Temple and Schur bounds for Fe₄ as a sulfide-bridged chain

All 4 sites are Fe³⁺ (s = 5/2). H = Σ J Sᵢ·Sⱼ over 3 bonds (model values, cm⁻¹):
J = 270 on 2–3
J = 170 on 3–4
J = 150 on 1–2
Bound E(S), the lowest energy of total spin S, and find the ground state's spin.

Bounds are rounded outwards (lower ones down, upper ones up), and the squared elements w and the terms of Schur's sum are rounded up. Errors and differences come from the printed numbers.

With S(…) summing spins, H is H₀ = 170 S(2,4)·S₃ plus V = 150 S₁·S₂ + 100 S₂·S₃. If S(2,4) and S(2,3,4) have spins a and b, H₀ has Kambe's levels ε = −85 a(a+1) + 85 b(b+1) − 743.75. Piece by piece,
  100 S₂·S(1,3) ≥ −100×(5/2)×(5 + 1) = −1500
  50 S₁·S₂ ≥ −50×(5/2)×(5/2 + 1) = −437.5
Pairs in several pieces get their full J: 100 + 50 = 150 on 1–2. So V ≥ −1500 − 437.5 = −1937.5.

By Weyl, a sector's nth level is at least its nth ε − 1937.5; ρ is this bound for n = 2. Its first Kambe state has ⟨H⟩ = η ≥ E, where each bond of V adds J × projection factors × the dot product of the groups it joins. V's squared elements w to other states follow from 6j symbols, and only nonzero ones are listed. Temple gives E ≥ η − Σw/(ρ − η) if η < ρ. The Schur complement gives E ≥ L if L < ρ and Σ w/(ε − 1937.5 − L) ≤ η − L.

S = 0, 6 multiplets: (a, b) = (5, 5/2) at ε = −2550, (4, 5/2) at −1700, (3, 5/2) at −1020, (2, 5/2) at −510, …
  η = −2550 + 150×(6/7)×(−35/4) + 100×(1/2)×(−15) = −4425, and ρ = −3637.5.
  To (4, 5/2) at −1700: w = (150 − 100)²×275/144 < 4775
  Temple: E ≥ −4425 − 4775/787.5 ≥ −4431.07.
  Schur: L = −4431.02 works, as 4775/793.52 ≤ 6.018 ≤ 6.02.

S = 1, 15 multiplets: (a, b) = (5, 5/2) at ε = −2550, (4, 3/2) at −2125, (5, 7/2) at −1955, (4, 5/2) at −1700, …
  η = −2550 + 150×(6/7)×(−31/4) + 100×(1/2)×(−15) = −30075/7, between −4296.428572 and −4296.428571, and ρ = −4062.5.
  To (4, 3/2) at −2125: w = 150²×77/54 < 32083.34
  To (5, 7/2) at −1955: w = 150²×75/98 < 17219.39
  To (4, 5/2) at −1700: w = (31×150 − 35×100)²×11/7056 < 2061.721
  To (4, 7/2) at −1105: w = 150²×25/2646 < 212.5851
  Temple: E ≥ −4296.428572 − 51577.0361/233.928571 ≥ −4516.92, worse than Weyl's −4487.5.
  Schur: L = −4421.22 works, as 32083.34/358.72 + 17219.39/528.72 + 2061.721/783.72 + 212.5851/1378.72 ≤ 89.438393 + 32.568071 + 2.630686 + 0.154191 = 124.791341 ≤ 124.791428.

S = 2, 21 multiplets: (a, b) = (5, 5/2) at ε = −2550, (4, 3/2) at −2125, (5, 7/2) at −1955, (3, 1/2) at −1700, …
  η = −2550 + 150×(6/7)×(−23/4) + 100×(1/2)×(−15) = −28275/7, between −4039.286 and −4039.285, and ρ = −4062.5.
  To (4, 3/2) at −2125: w = 150²×11/3 = 82500
  To (5, 7/2) at −1955: w = 150²×405/196 < 46493
  To (4, 5/2) at −1700: w = (23×150 − 35×100)²×11/7056 < 3.898
  To (4, 7/2) at −1105: w = 150²×5/196 < 574
  Temple fails, as η ≥ ρ.
  Schur: L = −4387.5 works, as 82500/325 + 46493/495 + 3.898/750 + 574/1345 ≤ 253.847 + 93.926 + 0.006 + 0.427 = 348.206 ≤ 348.214.

S = 3, 24 multiplets: (a, b) = (5, 5/2) at ε = −2550, (4, 3/2) at −2125, (5, 7/2) at −1955, (3, 1/2) at −1700, …
  η = −2550 + 150×(6/7)×(−11/4) + 100×(1/2)×(−15) = −25575/7, between −3653.572 and −3653.571, and ρ = −4062.5.
  To (4, 3/2) at −2125: w = 150²×11/2 = 123750
  To (5, 7/2) at −1955: w = 150²×675/196 < 77488
  To (4, 5/2) at −1700: w = (11×150 − 35×100)²×11/7056 < 5336
  To (4, 7/2) at −1105: w = 150²×25/588 < 956.7
  Temple fails, as η ≥ ρ.
  Schur: L = −4321.21 works, as 123750/258.71 + 77488/428.71 + 5336/683.71 + 956.7/1278.71 ≤ 478.335 + 180.747 + 7.805 + 0.749 = 667.636 ≤ 667.638.

Diagonalization certifies −4428.2429 ≤ E(0) ≤ −4428.2428. Errors from that upper end, relative to η − E ≈ −4425 + 4428.2428 = 3.2428, with Schur and Ritz keeping the lowest Kambe states exactly:
  Weyl: ≥ −4487.5 (1827%)
  Temple: ≥ −4431.07 (87%)
  1 state: ≥ −4431.02 (86%), ≤ −4425 (100%)
  2 states: ≥ −4428.254 (0.35%), ≤ −4428.229 (0.43%)
  3 states: ≥ −4428.2429 (<0.01%), ≤ −4428.2428 (<0.01%)
Second-order perturbation theory, −4425 − 4775/850 ≈ −4430.62, is too low by 73% of η − E.

For other spins Weyl gives E(4) ≥ −4487.5 from (5, 5/2), E(5) ≥ −4487.5 from (5, 5/2), E(6) ≥ −3892.5 from (5, 7/2), and no less for the rest. Schur improves that to E(4) ≥ −4217.8 and E(5) ≥ −3956.92. So S = 0 is lowest, by between −4421.22 + 4428.2428 = 7.0228 and −4296.428571 + 4428.2429 = 131.814329 cm⁻¹.